The transverse-field Ising model on a 15-site fragment of the triangular lattice, at Γ = 1.5

With Pauli matrices on 15 sites, H = C − Γ Σ Xᵢ and C = Σ J ZᵢZⱼ over 26 bonds:
J = 2 on 3–5, 5–8, 5–9, 8–11, 9–11, 11–13
J = 1 on 4–5, 4–7, 7–10, 8–9, 10–11
J = −1 on 1–2, 1–3, 2–3, 3–6, 4–8, 5–6, 6–9, 7–8, 8–10, 9–12, 11–12, 12–13, 13–14, 13–15, 14–15
Bound the lowest energy E₀.

Bounds are rounded outwards (lower ones down, upper ones up), and the values g(b) are rounded down before they are summed. Errors come from the printed bounds.

C is least, −24, in 2 configurations, such as {5,7,11} down, which frustrates 5–6, 7–8, 8–9, 11–12. So −24 − 15×1.5 = −46.5 ≤ E₀ ≤ −24. Give each site half of its bonds' energy, of size at most ½Σ|J|. Xᵢ anticommutes with that, so E₀ ≥ −4×√(1.5² + 1²) − 5×√(1.5² + 1.5²) − 2×√(1.5² + 2.5²) − √(1.5² + 3.5²) − 3×√(1.5² + 4²) ≥ −40.273. That ignores frustration. Sharing out only 0.75C, and bounding the rest by C's minimum, E₀ ≥ −0.25×24 − 4×√(1.5² + 0.75²) − 5×√(1.5² + 1.125²) − 2×√(1.5² + 1.875²) − √(1.5² + 2.625²) − 3×√(1.5² + 3²) ≥ −39.972.

No off-diagonal element is positive, so E₀ ≥ min Hψ/ψ over configurations, for any ψ > 0 (Barta). Take ψ = r^(C/2) with r = 0.794. If flipping site i raises C by 2bᵢ, then Hψ/ψ = Σ g(bᵢ) with g(b) = −b/2 − 1.5×0.794ᵇ, which is at least −4.237 at b = 8, −3.799 at 7, −3.376 at 6, −2.974 at 5, −2.597 at 4, −2.251 at 3, −1.946 at 2, −1.691 at 1, −1.5 at 0, −1.39 at −1, −1.38 at −2, −1.497 at −3, −1.775 at −4, −2.254 at −5, −2.987 at −6, −4.04 at −7, −5.496 at −8. The worst configuration at 9 of the 25 values of C:
C | configurations | down spins of the worst | Hψ/ψ
−24 | 2 | {5,7,11} | 2g(6) + 3g(5) + g(4) + 2g(3) + 4g(2) + 3g(1) ≥ −35.63
−22 | 6 | {5,11} | 3g(6) + 3g(5) + 4g(2) + 4g(1) + g(−1) ≥ −34.988
−20 | 26 | {5,6,11} | g(8) + 2g(6) + g(5) + 2g(3) + 4g(2) + 3g(1) + 2g(−1) ≥ −34.102
−8 | 1984 | {5,6,8,11} | 2g(5) + g(4) + g(3) + 5g(2) + g(1) + 3g(−1) + g(−3) + g(−6) ≥ −30.871
0 | 4002 | {1,2,6,7,11,12} | g(8) + 2g(3) + 2g(2) + 2g(1) + 3g(0) + g(−1) + 2g(−3) + g(−5) + g(−8) ≥ −32.647
8 | 1700 | {1…5,8,9,11} | g(5) + 4g(2) + g(1) + 4g(−1) + g(−2) + g(−3) + g(−6) + g(−7) + g(−8) ≥ −33.409
12 | 756 | {6,7,12} | 4g(2) + 3g(1) + 2g(−1) + 2g(−3) + g(−4) + g(−7) + 2g(−8) ≥ −35.438
16 | 326 | {1,2,6,7,12} | 2g(2) + 3g(1) + 2g(0) + g(−1) + 2g(−3) + g(−4) + g(−5) + g(−7) + 2g(−8) ≥ −35.41
24 | 18 | {3,5,8,9,11,13} | 4g(0) + 2g(−1) + 3g(−3) + 2g(−5) + 2g(−6) + g(−7) + g(−8) ≥ −33.289
The other 16 values of C give at least −35.382, so Barta's bound is E₀ ≥ −35.63.

The eigenvector certifies −31.04590 ≤ E₀ ≤ −31.04589. It has mean X ≈ 0.59, and weight ≈ 0.15 on the 2 minima of C. Optimized Barta and Rayleigh bounds, with sizes counted after symmetry, and errors from that upper end relative to the 7.04589 that it gains below −24:
  log ψ ∝ C (1 parameter): −35.604 (65%) and −30.009 (15%)
  a weight per bond (13 parameters, 0.2 s): −32.579 (22%) and −30.340 (10%)
  + ZᵢZⱼ at distance 2 (28 parameters, 0.8 s): −31.776 (10%) and −30.823 (3.2%)
  + all ZᵢZⱼ (44 parameters, 1 s): −31.597 (7.8%) and −30.938 (1.5%)
  + any function of each bᵢ (66 parameters, 4 s): −31.364 (4.5%) and −30.988 (0.82%)
Minimizing ⟨H⟩ subject only to ⟨O†O⟩ ≥ 0 needs no enumeration. It gives −31.708 (9.4%; 140 moments) with O spanned by 1 and single Paulis, −31.708 (9.4%; 378 moments) with bond ZZ too and −31.096 (0.71%; 2845 moments, 8 s) with all bond strings.

The two simple lower bounds at other fields, each retuned, with wC shared out among the sites and the rest bounded by C's minimum:
Γ | w | anticommutation ≥ | r | Barta ≥ | E₀ ≤
0.25 | 0.15 | −26.69 | 0.616 | −25.09 | −24.21
1 | 0.5 | −34.65 | 0.7495 | −30.72 | −27.26
3 | 1 | −56.84 | 0.8673 | −53.42 | −48.65
10 | 1 | −154.29 | 0.9526 | −152.90 | −151.06